NHe⁷⁺ at a bond length of 0.25: a two-sided bound from Temple's inequality, with a James–Coolidge function

Electrons 1 and 2 move around two fixed nuclei on the z axis: A, of charge 7, at z = −0.125, and B, of charge 2, at z = 0.125. Electron 1's distances from them are a₁ and b₁, electron 2's are a₂ and b₂, u is the distance between the electrons, and ∇ acts on the coordinates of both. E is the ground-state energy. In atomic units, without the constant Coulomb energy between A and B,
  H = −∇²/2 + V, with V = −7/a₁ − 7/a₂ − 2/b₁ − 2/b₂ + 1/u.
The task is to bound E from both sides, without a basis set. Proved bounds are rounded outwards at each step, starting from unrounded values, and the window comes from the printed bounds.

Use the prolate spheroidal coordinates λ₁ = (a₁ + b₁)/0.25 and μ₁ = (a₁ − b₁)/0.25, let p₁ = λ₁² − μ₁², and likewise for electron 2, so that V = 1/u − 72λ₁/p₁ − 72λ₂/p₂ + 40μ₁/p₁ + 40μ₂/p₂. The ground state is unique and positive, so it is a function of λ₁, μ₁, λ₂, μ₂ and u that is symmetric in 1 and 2. With Δ = ∇²,
  |∇λ₁|² = 64(λ₁² − 1)/p₁, |∇μ₁|² = 64(1 − μ₁²)/p₁, |∇u|² = 2, Δλ₁ = 128λ₁/p₁, Δμ₁ = −128μ₁/p₁, Δu = 4/u,
  ∇λ₁·∇u = (λ₁(p₁ − λ₂² − μ₂² + 64u²) + 2λ₂μ₁μ₂)/(2up₁),
  ∇μ₁·∇u = −(μ₁(−p₁ − λ₂² − μ₂² + 64u²) + 2λ₁λ₂μ₂)/(2up₁),
and likewise with 1 and 2 exchanged. The other products of gradients are 0.

Let E₁ be the next level among states of this form. On these states (H − E)(H − E₁) ≥ 0, as no level lies between. For a trial state with mean ⟨H⟩ < E₁ and variance σ² = ⟨H²⟩ − ⟨H⟩², that gives
  ⟨H⟩ − σ²/(E₁ − ⟨H⟩) ≤ E ≤ ⟨H⟩ (Temple's inequality).
E₁ may be replaced by a proved lower bound that is still above ⟨H⟩, but not by a variational estimate, which is too high. So first bound E₁ from below.

Leaving out the repulsion can only lower each level, and leaves sums of two orbital energies. The two orbitals have opposite angular momenta about the axis, and a larger angular momentum costs more. The lowest such state of this form is 1σ², and every other is at least as high as 1σ2σ or 1π².

To bound the orbital energies from below, let T = (k² − ∇²)/2 for one electron, and let −U be its attraction to the nuclei. By the Birman–Schwinger principle, it has as many levels below −k²/2 as kT⁻¹U has eigenvalues above k. For one nucleus of charge Z, that operator's eigenvalues are Z/n, and its eigenfunctions are the Sturmians of shell n, which are hydrogen-like orbitals that all have the exponent k. Keep the shells n ≤ N on each nucleus, and raise its other eigenvalues to Z/(N + 1). The result is the constant 9/(N + 1) plus an operator of finite rank, whose eigenvalues come from the Sturmians' overlaps, such as (1 + kR) exp(−kR) for two 1s Sturmians a distance R apart. Solving for k, separately for each parity in x and y, gives these lower bounds:
  orbital | N = 1 | N = 2 | N = 3
  1σ | −33.62 | −32.70 | −32.45
  2σ | −12.58 | −11.31 | −11.14
  1π | −10.13 | −9.76 | −9.71
Those for N = 3 were verified in interval arithmetic. They give −43.59 for 1σ2σ and −19.42 for 1π², which proves E₁ ≥ −43.59.

Now take ψ = P exp(−S), with P a polynomial and S = α(λ₁ + λ₂) + β(μ₁ + μ₂). Then
  Hψ = (WP + ∇S·∇P − ΔP/2) exp(−S), with W = V + ΔS/2 − |∇S|²/2.
If every term of P has a factor 1 + u/2 or u², the pole 1/u cancels. The variance is the mean square of Hψ/ψ − ⟨H⟩, the deviation of the local energy. The tables of regions show where that is large, but do not steer the search. Each round screens the unused terms in a fixed list of 46, with rough integrals and exponents. It shortlists the three that look best and, at random, up to three that look poorer, optimizes these more accurately, and keeps whichever gives the least σ². From round 4 on, it also keeps the runner-up, not counting near-ties, if that cuts σ² by a further 12% or so. For each state that is kept, P is optimized again after S is rounded. These rounds are only computed, and the last state is then treated rigorously.

Start with S = 0.97(λ₁ + λ₂) + 0.75(μ₁ + μ₂) and P = 1 + u/2.
Then ⟨H⟩ ≈ −59.93 and σ² ≈ 16. Temple's correction is about 16/16 ≈ 1.0.

Round 1. Of five regions, which may overlap, these have the largest shares of the variance:
  region | probability | share of σ² | mean deviation there
  u < 0.2 | 25% | 29% | −0.1
  an electron within 0.05 of a nucleus | 7% | 47% | −3
  μ₁μ₂ < −0.4 | 6% | 30% | −5
With the parameters that minimize σ² for each shortlisted term:
  term | its coefficient | ⟨H⟩ | σ²
  (1 + u/2)(λ₁μ₂² + λ₂μ₁²) | 0.029 | −60.02 | 6.46
  (1 + u/2)(λ₁μ₁² + λ₂μ₂²) | 0.061 | −59.99 | 6.65
  u⁴ | no gain (meaning under about 1%)
  (1 + u/2)(μ₁² + μ₂²) | 0.084 | −60.02 | 3.17
Keep (1 + u/2)(μ₁² + μ₂²). Rounded, S = 0.96(λ₁ + λ₂) + 0.66(μ₁ + μ₂) and P = (1 + u/2)(1 + 0.08(μ₁² + μ₂²)).
Then ⟨H⟩ ≈ −60.02 and σ² ≈ 3.2. Temple's correction is about 3.2/16 ≈ 0.20.

Round 2. Of five regions, which may overlap, these have the largest shares of the variance:
  region | probability | share of σ² | mean deviation there
  u < 0.2 | 24% | 38% | −1.2
  an electron over 0.3 from both nuclei | 29% | 26% | 0.2
  μ₁μ₂ > 0.4 | 21% | 26% | −1.0
With the parameters that minimize σ² for each shortlisted term:
  term | its coefficient | ⟨H⟩ | σ²
  u²(λ₁²μ₁ + λ₂²μ₂) | 0.011 | −60.03 | 2.94
  u² | −0.42 | −60.05 | 1.33
  u²(λ₁ + λ₂) | −0.054 | −60.04 | 2.15
  (1 + u/2)(λ₁²λ₂ + λ₁λ₂²) | no gain
  u³ | −0.40 | −60.04 | 2.34
Keep u². Rounded, S = 0.944(λ₁ + λ₂) + 0.657(μ₁ + μ₂) and P = (1 + u/2)(1 + 0.09(μ₁² + μ₂²)) − 0.4u².
Then ⟨H⟩ ≈ −60.05 and σ² ≈ 1.4. Temple's correction is about 1.4/16 ≈ 0.088.

Round 3. Of five regions, which may overlap, these have the largest shares of the variance:
  region | probability | share of σ² | mean deviation there
  u < 0.2 | 24% | 34% | −0.4
  an electron within 0.05 of a nucleus | 7% | 28% | −0.3
  an electron over 0.3 from both nuclei | 28% | 21% | −0.1
With the parameters that minimize σ² for each shortlisted term:
  term | its coefficient | ⟨H⟩ | σ²
  u²(μ₁³ + μ₂³) | 0.081 | −60.047 | 1.02
  u³ | 0.36 | −60.047 | 1.13
  u²(λ₁²μ₂ + λ₂²μ₁) | no gain
  (1 + u/2)(μ₁³ + μ₂³) | 0.016 | −60.046 | 0.774
Keep (1 + u/2)(μ₁³ + μ₂³). Rounded, S = 0.944(λ₁ + λ₂) + 0.671(μ₁ + μ₂) and P = (1 + u/2)(1 + 0.097(μ₁² + μ₂²) + 0.016(μ₁³ + μ₂³)) − 0.4u².
Then ⟨H⟩ ≈ −60.047 and σ² ≈ 0.78. Temple's correction is about 0.78/16 ≈ 0.049.

Round 4. Of five regions, which may overlap, these have the largest shares of the variance:
  region | probability | share of σ² | mean deviation there
  u < 0.2 | 25% | 41% | −0.3
  an electron over 0.3 from both nuclei | 28% | 24% | −0.1
  μ₁μ₂ > 0.4 | 23% | 35% | 0.3
With the parameters that minimize σ² for each shortlisted term:
  term | its coefficient | ⟨H⟩ | σ²
  (1 + u/2)(λ₁μ₁ + λ₂μ₂) | 0.012 | −60.050 | 0.641
  u³(μ₁² + μ₂²) | no gain
  (1 + u/2)(λ₁²μ₂ + λ₂²μ₁) | no gain
  μ₁μ₂u³ | −0.079 | −60.046 | 0.757
  u⁴ | 0.21 | −60.047 | 0.663
  u³ | 0.33 | −60.048 | 0.604
The table's best two together give σ² ≈ 0.479.
Keep u³ and (1 + u/2)(λ₁μ₁ + λ₂μ₂). Rounded, S = 0.938(λ₁ + λ₂) + 0.678(μ₁ + μ₂) and P = (1 + u/2)(1 + 0.1(μ₁² + μ₂²) + 0.018(μ₁³ + μ₂³) + 0.01(λ₁μ₁ + λ₂μ₂)) − 0.6u² + 0.3u³.
Then ⟨H⟩ ≈ −60.051 and σ² ≈ 0.50. Temple's correction is about 0.50/16 ≈ 0.031.

Round 5. Of five regions, which may overlap, these have the largest shares of the variance:
  region | probability | share of σ² | mean deviation there
  u < 0.2 | 24% | 42% | within ±0.05
  an electron over 0.3 from both nuclei | 28% | 30% | −0.1
  μ₁μ₂ > 0.4 | 22% | 38% | 0.3
With the parameters that minimize σ² for each shortlisted term:
  term | its coefficient | ⟨H⟩ | σ²
  u³(λ₁μ₂ + λ₂μ₁) | no gain
  (1 + u/2)(λ₁μ₂ + λ₂μ₁) | −0.0022 | −60.051 | 0.464
  u²(μ₁² + μ₂²) | −0.036 | −60.051 | 0.445
  λ₁λ₂(1 + u/2) | −0.0018 | −60.051 | 0.463
Two more, within 2% of the best, are left out of the table.
Keep u²(μ₁² + μ₂²). Rounded, S = 0.938(λ₁ + λ₂) + 0.678(μ₁ + μ₂) and P = (1 + u/2)(1 + 0.1(μ₁² + μ₂²) + 0.018(μ₁³ + μ₂³) + 0.01(λ₁μ₁ + λ₂μ₂)) − 0.6u² + 0.3u³ − 0.04u²(μ₁² + μ₂²).
Then ⟨H⟩ ≈ −60.051 and σ² ≈ 0.45. Temple's correction is about 0.45/16 ≈ 0.028.

Round 6. With the parameters that minimize σ² for each shortlisted term:
  term | its coefficient | ⟨H⟩ | σ²
  u³(μ₁ + μ₂) | −0.046 | −60.051 | 0.434
  (1 + u/2)(λ₁²λ₂ + λ₁λ₂²) | −0.00036 | −60.051 | 0.401
  u³(λ₁μ₂ + λ₂μ₁) | −0.0063 | −60.051 | 0.439
Two more, within 2% of the best, are left out of the table.
Keep (1 + u/2)(λ₁²λ₂ + λ₁λ₂²). Rounded, S = 0.934(λ₁ + λ₂) + 0.678(μ₁ + μ₂) and P = (1 + u/2)(1 + 0.1(μ₁² + μ₂²) + 0.018(μ₁³ + μ₂³) + 0.01(λ₁μ₁ + λ₂μ₂) − 0.0004(λ₁²λ₂ + λ₁λ₂²)) − 0.6u² + 0.39u³ − 0.046u²(μ₁² + μ₂²).
Then ⟨H⟩ ≈ −60.052 and σ² ≈ 0.41. Temple's correction is about 0.41/16 ≈ 0.026.

Round 7. Of five regions, which may overlap, these have the largest shares of the variance:
  region | probability | share of σ² | mean deviation there
  u < 0.2 | 24% | 44% | within ±0.05
  an electron within 0.05 of a nucleus | 7% | 30% | −0.2
  μ₁μ₂ > 0.4 | 22% | 38% | 0.2
With the parameters that minimize σ² for each shortlisted term:
  term | its coefficient | ⟨H⟩ | σ²
  (1 + u/2)(λ₁²μ₁ + λ₂²μ₂) | −0.0016 | −60.052 | 0.392
  (1 + u/2)(λ₁μ₂ + λ₂μ₁) | −0.0045 | −60.052 | 0.354
  u³(μ₁ + μ₂) | −0.049 | −60.052 | 0.388
  (1 + u/2)(λ₁μ₁μ₂ + λ₂μ₁μ₂) | −0.0015 | −60.051 | 0.393
  u²(λ₁λ₂μ₁ + λ₁λ₂μ₂) | −0.0059 | −60.052 | 0.367
One more, within 2% of the best, is left out of the table.
Keep (1 + u/2)(λ₁μ₂ + λ₂μ₁). Rounded, S = 0.935(λ₁ + λ₂) + 0.668(μ₁ + μ₂) and P = (1 + u/2)(1 + 0.103(μ₁² + μ₂²) + 0.018(μ₁³ + μ₂³) + 0.01(λ₁μ₁ + λ₂μ₂) − 0.0004(λ₁²λ₂ + λ₁λ₂²) − 0.005(λ₁μ₂ + λ₂μ₁)) − 0.6u² + 0.4u³ − 0.07u²(μ₁² + μ₂²).
Then ⟨H⟩ ≈ −60.052 and σ² ≈ 0.36. Temple's correction is about 0.36/16 ≈ 0.023.

Round 8. With the parameters that minimize σ² for each shortlisted term:
  term | its coefficient | ⟨H⟩ | σ²
  u²(λ₁² + λ₂²) | no gain
  u³(λ₁μ₂ + λ₂μ₁) | no gain
  (1 + u/2)(λ₁μ₁μ₂ + λ₂μ₁μ₂) | −0.0024 | −60.052 | 0.335
  u⁴ | −0.31 | −60.052 | 0.327
  (1 + u/2)(λ₁³ + λ₂³) | 0.00012 | −60.052 | 0.349
One more, within 2% of the best, is left out of the table.
Keep u⁴. Rounded, S = 0.935(λ₁ + λ₂) + 0.668(μ₁ + μ₂) and P = (1 + u/2)(1 + 0.103(μ₁² + μ₂²) + 0.018(μ₁³ + μ₂³) + 0.01(λ₁μ₁ + λ₂μ₂) − 0.0004(λ₁²λ₂ + λ₁λ₂²) − 0.005(λ₁μ₂ + λ₂μ₁)) − 0.73u² + 0.8u³ − 0.06u²(μ₁² + μ₂²) − 0.3u⁴.
Then ⟨H⟩ ≈ −60.052 and σ² ≈ 0.34. Temple's correction is about 0.34/16 ≈ 0.021.

Round 9. Of five regions, which may overlap, these have the largest shares of the variance:
  region | probability | share of σ² | mean deviation there
  u < 0.2 | 24% | 46% | 0.1
  an electron within 0.05 of a nucleus | 7% | 30% | within ±0.05
  μ₁μ₂ > 0.4 | 22% | 39% | 0.3
With the parameters that minimize σ² for each shortlisted term:
  term | its coefficient | ⟨H⟩ | σ²
  μ₁μ₂u³ | −0.058 | −60.052 | 0.320
  (1 + u/2)(λ₁μ₁μ₂ + λ₂μ₁μ₂) | −0.0023 | −60.052 | 0.307
  (1 + u/2)(λ₁² + λ₂²) | no gain
  (1 + u/2)(λ₁²μ₁ + λ₂²μ₂) | −0.0013 | −60.052 | 0.319
Two more, within 2% of the best, are left out of the table.
Keep (1 + u/2)(λ₁μ₁μ₂ + λ₂μ₁μ₂). Rounded, S = 0.935(λ₁ + λ₂) + 0.668(μ₁ + μ₂) and P = (1 + u/2)(1 + 0.103(μ₁² + μ₂²) + 0.018(μ₁³ + μ₂³) + 0.01(λ₁μ₁ + λ₂μ₂) − 0.0004(λ₁²λ₂ + λ₁λ₂²) − 0.005(λ₁μ₂ + λ₂μ₁) − 0.002(λ₁μ₁μ₂ + λ₂μ₁μ₂)) − 0.75u² + 0.8u³ − 0.07u²(μ₁² + μ₂²) − 0.3u⁴.
Then ⟨H⟩ ≈ −60.052 and σ² ≈ 0.31. Temple's correction is about 0.31/16 ≈ 0.019.

Round 10. With the parameters that minimize σ² for each shortlisted term:
  term | its coefficient | ⟨H⟩ | σ²
  λ₁λ₂u² | 0.013 | −60.052 | 0.280
  u⁴(μ₁ + μ₂) | no gain
Two more, within 2% of the best, are left out of the table.
Keep λ₁λ₂u². Rounded, S = 0.93(λ₁ + λ₂) + 0.67(μ₁ + μ₂) and P = (1 + u/2)(1 + 0.104(μ₁² + μ₂²) + 0.018(μ₁³ + μ₂³) + 0.011(λ₁μ₁ + λ₂μ₂) − 0.0009(λ₁²λ₂ + λ₁λ₂²) − 0.005(λ₁μ₂ + λ₂μ₁) − 0.003(λ₁μ₁μ₂ + λ₂μ₁μ₂)) − 0.8u² + 0.87u³ − 0.07u²(μ₁² + μ₂²) − 0.5u⁴ + 0.014λ₁λ₂u².
Then ⟨H⟩ ≈ −60.052 and σ² ≈ 0.29. Temple's correction is about 0.29/16 ≈ 0.018.

Round 11. Of five regions, which may overlap, these have the largest shares of the variance:
  region | probability | share of σ² | mean deviation there
  u < 0.2 | 24% | 44% | 0.1
  an electron within 0.05 of a nucleus | 7% | 32% | within ±0.05
  μ₁μ₂ > 0.4 | 22% | 38% | 0.1
With the parameters that minimize σ² for each shortlisted term:
  term | its coefficient | ⟨H⟩ | σ²
  (1 + u/2)(λ₁²μ₁ + λ₂²μ₂) | −0.0021 | −60.053 | 0.262
  (1 + u/2)(μ₁²μ₂ + μ₁μ₂²) | −0.0053 | −60.053 | 0.256
  u²(λ₁² + λ₂²) | 0.0018 | −60.053 | 0.277
  (1 + u/2)(λ₁²μ₂ + λ₂²μ₁) | no gain
  (1 + u/2)(λ₁³ + λ₂³) | 0.00019 | −60.053 | 0.266
  u²(λ₁μ₁μ₂ + λ₂μ₁μ₂) | no gain
Keep (1 + u/2)(μ₁²μ₂ + μ₁μ₂²). Rounded, S = 0.933(λ₁ + λ₂) + 0.665(μ₁ + μ₂) and P = (1 + u/2)(1 + 0.1(μ₁² + μ₂²) + 0.0175(μ₁³ + μ₂³) + 0.009(λ₁μ₁ + λ₂μ₂) − 0.00075(λ₁²λ₂ + λ₁λ₂²) − 0.0064(λ₁μ₂ + λ₂μ₁) − 0.005(λ₁μ₁μ₂ + λ₂μ₁μ₂) − 0.0054(μ₁²μ₂ + μ₁μ₂²)) − 0.79u² + 0.83u³ − 0.07u²(μ₁² + μ₂²) − 0.44u⁴ + 0.012λ₁λ₂u².
Then ⟨H⟩ ≈ −60.053 and σ² ≈ 0.27. Temple's correction is about 0.27/16 ≈ 0.017.

Round 12. With the parameters that minimize σ² for each shortlisted term:
  term | its coefficient | ⟨H⟩ | σ²
  u³(μ₁²μ₂ + μ₁μ₂²) | no gain
  u²(λ₁μ₁μ₂ + λ₂μ₁μ₂) | no gain
  (1 + u/2)(λ₁³ + λ₂³) | 0.00020 | −60.053 | 0.241
  u²(λ₁μ₁² + λ₂μ₂²) | 0.012 | −60.053 | 0.252
Two more, within 2% of the best, are left out of the table.
Keep (1 + u/2)(λ₁³ + λ₂³). Rounded, S = 0.933(λ₁ + λ₂) + 0.665(μ₁ + μ₂) and P = (1 + u/2)(1 + 0.102(μ₁² + μ₂²) + 0.018(μ₁³ + μ₂³) + 0.01(λ₁μ₁ + λ₂μ₂) − 0.00086(λ₁²λ₂ + λ₁λ₂²) − 0.006(λ₁μ₂ + λ₂μ₁) − 0.005(λ₁μ₁μ₂ + λ₂μ₁μ₂) − 0.006(μ₁²μ₂ + μ₁μ₂²) + 0.0002(λ₁³ + λ₂³)) − 0.8u² + 0.8u³ − 0.07u²(μ₁² + μ₂²) − 0.47u⁴ + 0.013λ₁λ₂u².
Then ⟨H⟩ ≈ −60.053 and σ² ≈ 0.25. Temple's correction is about 0.25/16 ≈ 0.016.
One more round still finds a gain, but only 12 rounds were planned, so stop here.

For the last state kept, Neumann's expansion of 1/u reduces the integrals to one dimension, where they were enclosed in interval arithmetic. One term of (Hψ)² has a factor 1/u², which that expansion can't treat. It is the square of a vector's component along the line between the electrons, and where they are close it was bounded by the whole vector's square, which adds a little to the variance. The result is ⟨H⟩ ≈ −60.05274 and σ² ≤ 0.253. Temple's correction is at most 0.253/16.4 ≤ 0.0155, which proves −60.0683 ≤ E ≤ −60.0527, a window of 0.016.